Moment hierarchy for a compass-type model on the stacked triangular lattice, K = (1, 1)

Spins 1/2 with Pauli matrices σ = (X, Y, Z) sit on the infinite stacked triangular lattice (identical layers directly above each other). Its 3D cell has two sites (A1, A2), and A1(1,0,0) is A1 shifted by (1,0,0) cells. Each cell's eight bonds form two symmetry classes:
class 1, K₁ = 1: x-bonds A1–A1(1,0,0), A1–A1(0,1,0), A1–A1(1,−1,0); y-bonds A2–A2(1,0,0), A2–A2(0,1,0), A2–A2(1,−1,0) (in a layer, making sheets)
class 2, K₂ = 1: z-bonds A1–A2, A1–A2(0,0,1) (between layers, making chains)
H = Σ K σᵞᵢσᵞⱼ counts each bond once. Here γ is the bond's own axis. Bound the ground-state energy per site, e.

Bounds and proved ranges are rounded outwards (lower ends down, upper ends up). Gaps and percentages come from the printed numbers.

Let k₁, k₂ be the means of ⟨σᵞσᵞ⟩ over each class. Then e = 3k₁ + k₂. A symmetry that permutes the bonds' axes permutes X, Y and Z with them, by a rotation that includes time reversal if the permutation is odd. Squares give a first bound. Products are symmetrized, so that anticommuting strings cancel, and a string outside H is bounded by ±1.
Call A1 site 0 and A1(1,0,0), A1(−1,0,0), A1(0,1,0), A1(0,−1,0), A1(1,−1,0), A1(−1,1,0), A2, A2(0,0,1) sites 1 to 8, with T₁ = X₀X₁+X₀X₂+X₀X₃+X₀X₄+X₀X₅+X₀X₆ and T₂ = Z₀Z₇+Z₀Z₈. For V = 3.94 + 0.83 T₁ + T₂,
  0 ≤ V² = 15.5236 + 6.5404 T₁ + 7.88 T₂ + 0.6889 T₁² + 1.66 T₁T₂ + T₂².
On average T₁ = 6k₁, T₂ = 2k₂, T₁² ≤ 24 + 12k₁, T₁T₂ = 0 and T₂² ≤ 4, so 47.5092 k₁ + 15.76 k₂ ≥ −36.0572.
Multiplying by 0.06315 gives e ≥ −2.27702 + R, with the remainder R = −0.00021 k₁ + 0.00476 k₂ (rounded away from zero). Since k₁ ≤ 1 and k₂ ≥ −1, R ≥ −0.00497. So e ≥ −2.2820.

Any state bounds e from above. These repeat a unit along the given cell vectors, perhaps with commuting or disjoint gates on top, so that interval arithmetic can evaluate them on the infinite lattice.
optimized unit | repeated by | e ≤
six unentangled spins | (2,−1,0) (1,1,0) (0,0,1) | −1.3333
six spins with 24 commuting gates exp(−iθSᶻSᶻ), one a bond, in local axes | (2,−1,0) (1,1,0) (0,0,1) | −1.3881
one 16-site and one 8-site cluster | (3,−3,0) (1,1,1) (1,1,−1) | −1.3634
one 16-site and one 8-site cluster joined by six 4-site gates | (3,−3,0) (1,1,1) (1,1,−1) | −1.3753

The matrix ⟨P†Q⟩ over any list of operators is positive semidefinite in every state. A ground state averaged over symmetries keeps its energy, so entries can be equated under translations and 48 point operations, and many vanish or coincide by spin symmetries and time reversal. Optimizing over the remaining entries, or moments, is a semidefinite program, whose dual certificate is verified in interval arithmetic. The list is centred on A1, with 1 included, and reach is the sum of an operator's sites' distances from the centre, in bonds. For example, with A1, A1(1,0,0), A2, A1(−1,0,0) as sites 0 to 3, the matrix's real part includes
P \ Q | X₀ | X₁ | X₃ | iY₀Z₂
X₀ | 1 | k₁ | k₁ | −k₂
X₁ | k₁ | 1 | ⟨X₁X₃⟩ | 0
X₃ | k₁ | ⟨X₁X₃⟩ | 1 | 0
iY₀Z₂ | −k₂ | 0 | 0 | 1

rung | operators added (how many) | moments | e ≥ | relative gap to −1.3881 | uncertified k₁, k₂ | seconds
1 | X, Y, Z to reach 1 (27); H's own bond strings to reach 1 (8) | 5 | −1.8863 | 36% | −0.42, −0.64 | <0.1
2 | X, Y, Z to reach 4 (567); H's own bond strings to reach 5 (198) | 218 | −1.8165 | 31% | −0.33, −0.82 | 0.6
3 | other Pauli strings on bonds to reach 8 (4576) | 330 | −1.5515 | 12% | −0.33, −0.55 | 0.9
4 | products of spins two steps apart to reach 3 (864) | 626 | −1.5213 | 9.6% | −0.33, −0.54 | 2
5 | three-spin products to reach 2 (756) | 725 | −1.4808 | 6.7% | −0.31, −0.55 | 3
6 | products of spins two steps apart to reach 4 (2664); three-spin products to reach 5 (7614) | 2814 | −1.4574 | 5.0% | −0.31, −0.54 | 26
Three-spin products live on connected triples.

Starting from rung 5's −1.4808, each group of operators is either dropped or extended by one shell, and the extensions' gains were used to choose rung 6:
operators | e ≥ if dropped | next reach (how many) | moments | e ≥ if extended
X, Y, Z | −1.5065 | not run | – | –
H's own bond strings | −1.4908 | 6 (252) | 810 | −1.4806
other Pauli strings on bonds | −1.5034 | not run | – | –
products of spins two steps apart | −1.4937 | 4 (2664) | 1102 | −1.4733
three-spin products | −1.5213 | 3 (2106) | 812 | −1.4705
Dropping three-spin products costs most, 0.0405 or 44% of that rung's gap. Of the extensions that were run, that of three-spin products gains most, 0.0103 or 11% of that rung's gap.

Rung 6 raises the −2.2820 worked out above to −1.4574, with a separate certificate that isn't printed. So −1.4574 ≤ e ≤ −1.3881, which is 0.0548 to 0.1241 below the unentangled state's −1.3333. Diagonalizing 16 sites with periods (3,−1,0) (1,0,1) (1,−3,0) gives an uncertified −1.2398, which the upper bound rules out for the infinite lattice. Minimizing and maximizing a mean under rung 5 and e ≤ −1.3881 bounds it too.
symmetry-averaged mean | rung 6, uncertified | best trial state | proved range
k₁ | −0.307 | −0.316 | −0.334 to −0.200
k₂ | −0.536 | −0.441 | −0.786 to −0.388

At other values of K₂, rung 5 and a state with commuting gates, its repeating unit and angles chosen afresh for each row, give these bounds, beside the rung's uncertified means:
K₂ | e ≥ | e ≤ | relative gap | k₁ | k₂
0.25 | −1.1102 | −1.0868 | 2.2% | −0.33 | −0.45
0.5 | −1.2260 | −1.1805 | 3.9% | −0.33 | −0.48
0.75 | −1.3491 | −1.2810 | 5.3% | −0.32 | −0.51
1.25 | −1.6242 | −1.5015 | 8.2% | −0.29 | −0.60
1.5 | −1.7860 | −1.6839 | 6.1% | −0.24 | −0.71
2 | −2.1962 | −2.1481 | 2.2% | −0.14 | −0.89